Certifying the spin gap of cytosine in the Hubbard model

The molecule is C₄H₅N₃O, with the SMILES NC1=NC(=O)NC=C1. Its eight heavy atoms, numbered in that order, have one π orbital each, and the eight bonds are 1–2–3–4–5, 6–7–8, 2–8 and 4–6. The Hamiltonian is H = −t Σ hᵢⱼ + Σ εᵢnᵢ + U Σ nᵢ↑nᵢ↓, where hᵢⱼ = Σσ (c†ᵢσ cⱼσ + h.c.) hops along a bond. Here t = 1 and U = 1.5, so energies are in units of t. The site energy εᵢ is −2.25 on nitrogens 1 and 6, −0.5 on nitrogen 3, −1 on oxygen 5, and 0 elsewhere.

For 10 π electrons in this finite lattice model, E(S) is the lowest energy with total spin S. Which spin lies lowest, and by how much?

Bounds are rounded outwards (lower ones down, upper ones up). Gaps and percentages come from the rounded numbers.

The Hückel levels are −3.118, −2.732, −1.697, −1.276, −0.780, 0.651, 1.095 and 1.857, so 10 free electrons close a shell below a gap of 1.431. Atom by atom, the frontier orbitals are (0.01, −0.01, −0.50, −0.13, 0.57, −0.18, 0.39, 0.48) at −0.780 and (0.19, −0.56, 0.29, 0.23, −0.14, −0.30, 0.63, −0.12) at 0.651.

S | multiplets | free electrons | E(S) ≤ (numerical eigenvector)
0 | 1,176 | −19.21 | −14.174
1 | 1,512 | −17.78 | −13.142
2 | 420 | −15.40 | −11.377
3 | 28 | −11.85 | −8.850

The trial states suggest Δ = E(1) − E(0) ≈ 1.032, but a positive lower bound on Δ needs a lower bound on E(1) above −14.174. We minimize ⟨H⟩ over moments for which ⟨A†B⟩ is a positive semidefinite matrix, and verify the dual solution in interval arithmetic. The sector enters as ⟨A†Z⟩ = 0 for Z = Σnᵢ − 10 and the total Sᶻ − S and S⁺, which annihilate a multiplet's top state. Rung 0 draws A and B from 1, cᵢσ, nᵢ, nᵢ↑nᵢ↓, cᵢ↑cᵢ↓ and the spins Sᵢ, and each later rung adds a family, all together with adjoints, spin-rotated images and i ↔ j.

rung | added | moments | seconds | E(0) ≥ | E(1) ≥ | Δ ≥ | Δ ≤
0 | – | 212 and 388 | 0.2 | −15.824 | −14.684 | −0.510 | 2.682
1 | nᵢ↓cᵢ↑ on the 8 atoms | 296 and 556 | 0.3 | −14.284 | −13.347 | 0.827 | 1.142
2 | Sᶻᵢcⱼ↑ + S⁻ᵢcⱼ↓ on the 8 bonds | 590 and 1174 | 1.5 | −14.216 | −13.231 | 0.943 | 1.074
3 | Sᶻᵢcₖ↑ + S⁻ᵢcₖ↓ on the 10 pairs i, k two bonds apart | 1189 and 2543 | 13 | −14.198 | −13.205 | 0.969 | 1.056
4 | c†ⱼ↓cᵢ↑cᵢ↓ on the 8 bonds | 1795 and 3827 | 28 | −14.194 | −13.192 | 0.982 | 1.052
5 | c†ᵢσ cⱼσ′ and cᵢσ cⱼσ′ on the 8 bonds | 2015 and 4441 | 42 | −14.189 | −13.177 | 0.997 | 1.047

Rung 1 is the first to prove Δ > 0, and the last bracket is 4.8% as wide as the expected gap. For the other spins, rung 0 without the condition on S⁺ gives E(S) ≥ −12.331 for all S ≥ 2. So the ground state is a singlet, and these bounds put every other spin at least 0.997 higher. Here the sectors are small enough for verified Cholesky factorizations of H − E. With the numerical eigenvectors they give −14.1750 ≤ E(0) ≤ −14.1749 and −13.1424 ≤ E(1) ≤ −13.1423, so 1.0325 ≤ Δ ≤ 1.0327. The differences of each rung's two lower bounds, 0.937, 0.985, 0.993, 1.002 and 1.012 from rung 1 on, are only estimates. At rung 2, a rotation-invariant mixture with only ⟨S²⟩ ≥ 2 has 590 moments and gives E(1) ≥ −14.216, a loss of 0.985. Keeping Sᶻ = 1 but dropping the condition on S⁺ gives −13.231, with no loss at these digits.

Some uncertified moments at rung 5, beside the trial states', are:

moment | S = 0, optimum | S = 0, trial | S = 1, optimum | S = 1, trial
⟨Sᶻ₁⟩ | 0.000 | 0.000 | 0.021 | 0.020
⟨Sᶻ₂⟩ | 0.000 | 0.000 | 0.130 | 0.130
⟨Sᶻ₃⟩ | 0.000 | 0.000 | 0.194 | 0.203
⟨Sᶻ₄⟩ | 0.000 | 0.000 | −0.009 | −0.023
⟨Sᶻ₅⟩ | 0.000 | 0.000 | 0.254 | 0.259
⟨Sᶻ₆⟩ | 0.000 | 0.000 | 0.057 | 0.058
⟨Sᶻ₇⟩ | 0.000 | 0.000 | 0.281 | 0.291
⟨Sᶻ₈⟩ | 0.000 | 0.000 | 0.072 | 0.061
⟨h₁₂⟩ | 0.823 | 0.827 | 0.644 | 0.636
⟨h₂₃⟩ | 1.296 | 1.301 | 0.821 | 0.791
⟨h₂₈⟩ | 1.022 | 1.016 | 1.276 | 1.319
⟨h₃₄⟩ | 1.054 | 1.053 | 1.140 | 1.155
⟨h₄₅⟩ | 1.322 | 1.325 | 1.217 | 1.238
⟨h₄₆⟩ | 0.843 | 0.841 | 0.765 | 0.761
⟨h₆₇⟩ | 0.908 | 0.905 | 0.651 | 0.629
⟨h₇₈⟩ | 1.507 | 1.516 | 0.999 | 1.000
electrons per orbital at −1.276 | 1.978 | 1.978 | 1.917 | 1.931
electrons per orbital at −0.780 | 1.953 | 1.962 | 1.077 | 1.054
electrons per orbital at 0.651 | 0.053 | 0.048 | 0.940 | 0.975
electrons per orbital at 1.095 | 0.043 | 0.039 | 0.099 | 0.062